The one-dimensional soft-Coulomb model of [Li–H–H–H]²⁺

Four electrons on a continuous line repel by w(r) = 1/√(r² + 1), in atomic units. Fixed nuclei of charges 3, 1, 1 and 1 at x = −3.25, −0.75, 0.75 and 3.25 attract each with v(x) = −3/√((x + 3.25)² + 1) − 1/√((x + 0.75)² + 1) − 1/√((x − 0.75)² + 1) − 1/√((x − 3.25)² + 1). E is the lowest singlet, and E′ the second singlet. Nuclear repulsion is not included.

Bounds, including those on v, orbital energies and Onsager's cost, are rounded outwards (lower ones down, upper ones up). Gaps and the percentage recovered come from the printed numbers.

Cutting the line at ±13 with Neumann conditions can only lower E, and v ≥ −0.522 outside. With one, two, three or four electrons out there, their repulsion dropped and the rest bounded as below, the energy is at least −7.466 − 0.522 = −7.988, −5.635 − 2 × 0.522 = −6.679, −3.174 − 3 × 0.522 = −4.740 or −4 × 0.522 = −2.088. So a lower bound for |x| < 13 holds on the whole line, up to −7.988.

At the nuclei, v(−3.25) = −3 − 1/√7.25 − 1/√17 − 1/√43.25 = −3.766, v(−0.75) = −3/√7.25 − 1 − 1/√3.25 − 1/√17 = −2.911, v(0.75) = −3/√17 − 1/√3.25 − 1 − 1/√7.25 = −2.654 and v(3.25) = −3/√43.25 − 1/√17 − 1/√7.25 − 1 = −2.070. Inside the cuts, orbitals 1 to 5 have energies of at least −3.174, −2.605, −2.177, −1.839, −1.540. Dropping w gives E ≥ −2 × 3.174 − 2 × 2.605 = −11.558.

Onsager: w is positive definite, so the four electrons with countercharges 1.7, 0.8, 0.8 and 0.4 at −3.25, −0.75, 0.75 and 3.25 have energy ≥ 0, self-terms included. In place of their repulsion, v becomes −1.3/√((x + 3.25)² + 1) − 0.2/√((x + 0.75)² + 1) − 0.2/√((x − 0.75)² + 1) − 0.6/√((x − 3.25)² + 1), at a cost of ½(4 + 1.7² + 0.8² + 0.8² + 0.4²)w(0) + 0.64w(1.5) + 1.68w(2.5) + 1.68w(4) + 0.68w(6.5) ≤ 5.655. The new levels inside the cuts give E ≥ −2 × 1.143 − 2 × 0.793 − 5.655 = −9.527, recovering 72% of w's effect (about 2.81).

A preliminary trial state gives E ≤ −8.74. Bazley's inequality w ≥ P[P(w + c)⁻¹P]⁻¹P − c holds for any projection P and shift c > 0. If P keeps the orbital products with energy under the cutoff −8.74 + 6c, all others stay at or above −8.74, and a finite matrix gives the bound. Projected singly, the pairs in the orbitals (1,1,2,2), even or odd under exchange, would trade means for harmonic means:
pair | number | ⟨w⟩ | 1/⟨1/(w + 0.02)⟩ − 0.02
(1,1) even | 1 | 0.758 | 0.690
(1,2) odd | 3 | 0.471 − 0.067 ≈ 0.404 | 0.357
(1,2) even | 1 | 0.471 + 0.067 ≈ 0.538 | 0.429
(2,2) even | 1 | 0.618 | 0.488
First order is about −11.558 + 0.758 + 3 × 0.404 + 0.538 + 0.618 ≈ −8.432. The cutoff −8.62 keeps 78 singlets and gives −8.768. The best trial state's main configurations in the first eight orbitals have these uncertified weights.
orbitals | energy | in that matrix's lowest state | in the best trial state
(1,1,2,2) | −2 × 3.174 − 2 × 2.605 = −11.558 | 0.4998 | 0.4955
(1,1,2,3) | −2 × 3.174 − 2.605 − 2.177 = −11.130 | 0.2647 | 0.2655
(1,1,2,4) | −2 × 3.174 − 2.605 − 1.839 = −10.792 | 0.1717 | 0.1722
(1,2,2,3) | −3.174 − 2 × 2.605 − 2.177 = −10.561 | 0.0247 | 0.0235
(1,1,2,5) | −2 × 3.174 − 2.605 − 1.540 = −10.493 | 0.0116 | 0.0113
(1,1,3,4) | −2 × 3.174 − 2.177 − 1.839 = −10.364 | 0.0036 | 0.0039
(1,2,3,3) | −3.174 − 2.605 − 2 × 2.177 = −10.133 | 0.0035 | 0.0038
all others | – | 0.0204 | 0.0243

Rayleigh–Ritz with walls at ±13 gives upper bounds, and gaps are relative to w's effect, 2.81.
c | cutoff | Neumann states | lower | upper | gap | time
0.02 | −8.62 | 78 | −8.768 | −8.746 | 0.78% | 0.12 s
0.15 | −7.84 | 191 | −8.7571 | −8.7482 | 0.32% | 0.30 s
0.3 | −6.94 | 468 | −8.7530 | −8.7490 | 0.14% | 0.61 s
0.5 | −5.74 | 1258 | −8.7511 | −8.7494 | 0.060% | 2.5 s
With fewer states, Neumann cuts at ±5 give −8.853 inside but only −9.700 outside, and walls there give −8.644. Neumann cuts at ±7 give −8.754 inside and −8.623 outside, and walls there give −8.748. Altogether −8.7511 ≤ E ≤ −8.7494.

The same method encloses the other state.
state | bound without w (inside the cuts) | main orbitals and weight | lower | upper | minus E
second singlet | −11.130 | (1,1,2,2), 29% | −8.4455 | −8.4438 | [0.3039, 0.3073]

Moving the four nuclei gives:
spacings | nuclear repulsion | that plus E | E′ − E
1.5, 0.5, 1.5 | w(0.5) + 4w(1.5) + 4w(2) + 3w(3.5) = 5.7262 | [−4.8091, −4.8068] | [0.5701, 0.5773]
2, 1, 2 | w(1) + 4w(2) + 4w(3) + 3w(5) = 4.3492 | [−5.1738, −5.1695] | [0.4250, 0.4337]
2.5, 1.5, 2.5 | w(1.5) + 4w(2.5) + 4w(4) + 3w(6.5) = 3.46658 | [−5.2846, −5.2828] | [0.3039, 0.3073]
3, 2, 3 | w(2) + 4w(3) + 4w(5) + 3w(8) = 2.8687 | [−5.3049, −5.3008] | [0.2101, 0.2213]
4, 3, 4 | w(3) + 4w(4) + 4w(7) + 3w(11) = 2.1237 | [−5.2699, −5.2622] | [0.1075, 0.1230]
So along this path the total has a local minimum between (2.5, 1.5, 2.5) and (4, 3, 4).